A waveguide of width 5 with two bulges

x | 0 | 6 | 8 | 14 | 17 | 19 | 20
ceiling | 5 | 6 | 3 | 5 | 8 | 8 | 5
floor | 0 | 0 | 0 | 0 | 0 | 0 | 0

Two hard walls run straight between these heights, and level beyond them. Bound the eigenvalues λₙ of −∇² below the continuum.

Bounds are rounded outwards (lower ones down, upper ones up), and all levels with the potential V are rounded down. Gaps and percentages come from the printed numbers, and those over 300% keep two significant digits.

The continuum's edge is π²/25 = 0.3947842. A cross-section of width w costs at least V = π²/w², so the lowest level of −f″ + Vf is a lower bound. Trial states f(x) times the local transverse ground state instead see W = V + (π²(a² + ab + b²)/3 + (a − b)²/4)/w², where a and b are the floor's and ceiling's slopes. So every level of −f″ + Wf is an upper bound (Born–Huang).

x | w | a, b | Ww²
0 to 6 | 5 to 6 | 0, 1/6 | 109π²/108 + 1/144 = 9.968
6 to 8 | 6 to 3 | 0, −3/2 | 7π²/4 + 9/16 = 17.83
8 to 14 | 3 to 5 | 0, 1/3 | 28π²/27 + 1/36 = 10.26
14 to 17 | 5 to 8 | 0, 1 | 4π²/3 + 1/4 = 13.41
17 to 19 | 8 | 0, 0 | π² = 9.870
19 to 20 | 8 to 5 | 0, −3 | 4π² + 9/4 = 41.73

At the energy edge − κ², the solution that decays on the left starts with f′/f = κ. By Sturm, a level lies lower exactly if f has a node or ends with f′/f < −κ. In unit steps, integrate with each step's least V at κ = 0.37, and with its largest W at κ = 0. The integration carries unrounded values.

to x | w there | least V | f′/f | largest W | f′/f
1 | 31/6 | 0.370 | 0.352 | 0.399 | 0.004
2 | 16/3 | 0.347 | 0.327 | 0.373 | −0.018
3 | 11/2 | 0.326 | 0.298 | 0.350 | −0.064
4 | 17/3 | 0.307 | 0.268 | 0.330 | −0.139
5 | 35/6 | 0.290 | 0.237 | 0.310 | −0.264
6 | 6 | 0.274 | 0.205 | 0.293 | −0.509
7 | 9/2 | 0.274 | 0.184 | 0.881 | −0.159
8 | 3 | 0.487 | 0.339 | 1.982 | 1.023
9 | 10/3 | 0.888 | 0.674 | 1.140 | 0.890
10 | 11/3 | 0.734 | 0.686 | 0.924 | 0.762
11 | 4 | 0.617 | 0.624 | 0.763 | 0.649
12 | 13/3 | 0.526 | 0.553 | 0.641 | 0.548
13 | 14/3 | 0.453 | 0.485 | 0.547 | 0.455
14 | 5 | 0.395 | 0.421 | 0.471 | 0.367
15 | 6 | 0.274 | 0.308 | 0.536 | 0.372
16 | 7 | 0.201 | 0.191 | 0.372 | 0.254
17 | 8 | 0.154 | 0.069 | 0.274 | 0.101
18 | 8 | 0.154 | −0.035 | 0.154 | −0.145
19 | 8 | 0.154 | −0.148 | 0.154 | −0.483
20 | 5 | 0.154 | −0.302 | 1.669 | 0.662

The first ends above −0.37 with no node, so no level is below 0.2578. The second fails to show binding. These and finer steps give these levels, where with V only the first is a bound:

step | levels with V | with W
1 | 0.2642, 0.3730 | unbound
1/4 | 0.2790, 0.3832 | 0.38868, 0.394670
1/32 | 0.2844, 0.38590 | 0.3785, 0.394109

Cutting off a lead 1.5 widths down with a Robin wall of coefficient κ leaves a tail that costs at least its threshold minus κ². So λₙ is at least the smaller of that and the cut region's n-th level, which finite elements bound by Lehmann–Goerisch. The same functions, with tails that decay at the rate κ, give upper bounds. Binding is the edge minus the upper bound.

n | κ | lower | upper | binding/edge | gap/binding
1 | 0.2505 | 0.331979 | 0.332001 | 15.9% | 0.035%
2 | 0.04524 | 0.3927352 | 0.3927366 | 0.52% | 0.068%

Neumann cuts at x = 0 and 20 leave level 3 at or above 0.5916, so exactly two levels lie below the edge. Of the binding energies of the first two, in steps of 1/32, V gives 176% and 430%, and W gives 26% and 33%.